Slowest relaxation of a stirred mixture of 3 species

N particles react by
2A ⇌ A + C, k = 1 forward, 1 back
A + C ⇌ B + C, k = 1 forward, 1 back
2B ⇌ B + C, k = 1 forward, 1 back
at rates k·nn′/N, or k·n(n − 1)/N for like reactants. Bound the master equation's least nonzero decay rate Δ, over all compositions, as N → ∞.

All bounds are rounded outwards (lower ones down, upper ones up). The percentage width comes from the printed bounds.

Write dp/dt = −Hp/N. Detailed balance holds at A:B:C = 1:1:1, so H is similar to a sum of positive terms hᵢⱼ, one for each pair of particles. Two particles: H = [[2,−1,0,0], [−2,2,0,−1], [0,0,2,−1], [0,−1,−2,2]] on AA,AC,BB,BC; and H = 0 on any other pair. So a pair term has norm 4.

Upper bounds. The fractions obey a′ = −a² + bc, b′ = ac − b², c′ = a² − ac + b² − bc. Near an equilibrium, linear observables are eigenfunctions up to an error of order 1/√N, so each nonzero eigenvalue x of the linearized dynamics is at least Δ. Among the species present, its matrix is minus the Jacobian. For absent species it is instead minus the rate matrix of one such particle in that background, which counts as lost when a reaction leaves two of them. For example, by composition A:B:C,
0:0:1 has [[2,−1,0], [−1,2,0], [0,0,0]], x(x − 1)(x − 3) = 0, so Δ ≤ 1.
1:1:1 has [[2,−1,−1], [−1,2,−1], [−1,−1,2]]/3, x(x − 1)² = 0, so Δ ≤ 1.

Lower bounds. H² sums products of pair terms that coincide (≥ 0), share one particle (T) or are disjoint (R ≥ 0). If T + tR ≥ κH for n particles and some fixed t, averaging over the n-subsets of N particles gives T + tR(n − 3)/(N − 3) ≥ κH(N − 2)/(n − 2). For large N the left side is at most H², so Δ ≥ κ/(n − 2). For n = 3, κ is the least generalized eigenvalue away from the zero mode. On the class of connected states on which H acts:
AAA,AAB,AAC,ABB,ABC,ACC,BBB,BBC,BCC: H = [[6,0,−2,0,0,0,0,0,0], [0,2,0,0,−1,0,0,0,0], [−6,0,6,0,−1,−2,0,0,0], [0,0,0,2,−1,0,0,0,0], [0,−2,−2,−2,4,0,0,−2,0], [0,0,−2,0,0,4,0,0,−2], [0,0,0,0,0,0,6,−2,0], [0,0,0,0,−1,0,−6,6,−2], [0,0,0,0,0,−2,0,−2,4]], T = [[30,0,−16,0,1,4,0,0,0], [0,0,2,2,−2,0,0,0,0], [−48,2,34,0,−6,−12,0,2,2], [0,2,0,0,−2,0,0,2,0], [6,−4,−12,−4,10,4,6,−12,4], [12,0,−12,0,2,10,0,2,−8], [0,0,0,0,1,0,30,−16,4], [0,0,2,2,−6,2,−48,34,−12], [0,0,2,0,2,−8,12,−12,10]], (κ − 1)(5κ³ − 38κ² + 23κ + 100)(κ⁴ − 9κ³ + 15κ² + 9κ − 12) = 0, κ = −1.265
That proves nothing.

Lower bounds on Δ as n grows. Knabe's version uses only the n-particle gap ε and the pair term's norm, and the other columns are κ/(n − 2):
n | largest matrix | gap ε of H ≥ | Knabe (ε − 4)/(n − 2) | t = 0 | t = 1 | t = 100 | seconds
3 | 9 | 1.138 | none | fails (≈ −1.3) | fails (≈ −1.3) | fails (≈ −1.3) | 0.01
4 | 14 | 1.931 | none | fails (≈ −0.59) | fails (≈ −0.29) | 0.360 | 0.01
5 | 20 | 2.585 | none | fails (≈ −0.28) | fails (≈ −0.036) | 0.654 | 0.01
7 | 35 | 3.949 | none | fails (≈ −0.083) | 0.223 | 0.865 | 0.02
10 | 65 | 6.494 | 0.311 | 0.0398 | 0.450 | 0.968 | 0.03
15 | 135 | 11.7 | 0.592 | 0.124 | 0.679 | 0.9948 | 0.08
25 | 350 | 21.96 | 0.780 | 0.184 | 0.830 | 0.9981 | 0.7

So 0.9981 ≤ Δ ≤ 1, a width of 0.19% of the upper bound. A worst state (uncertified) at n = 25, t = 100 has mean composition 17.5:17.5:65.0%, against 33:33:33% (100% in all before rounding) for the nearest tied best equilibrium above.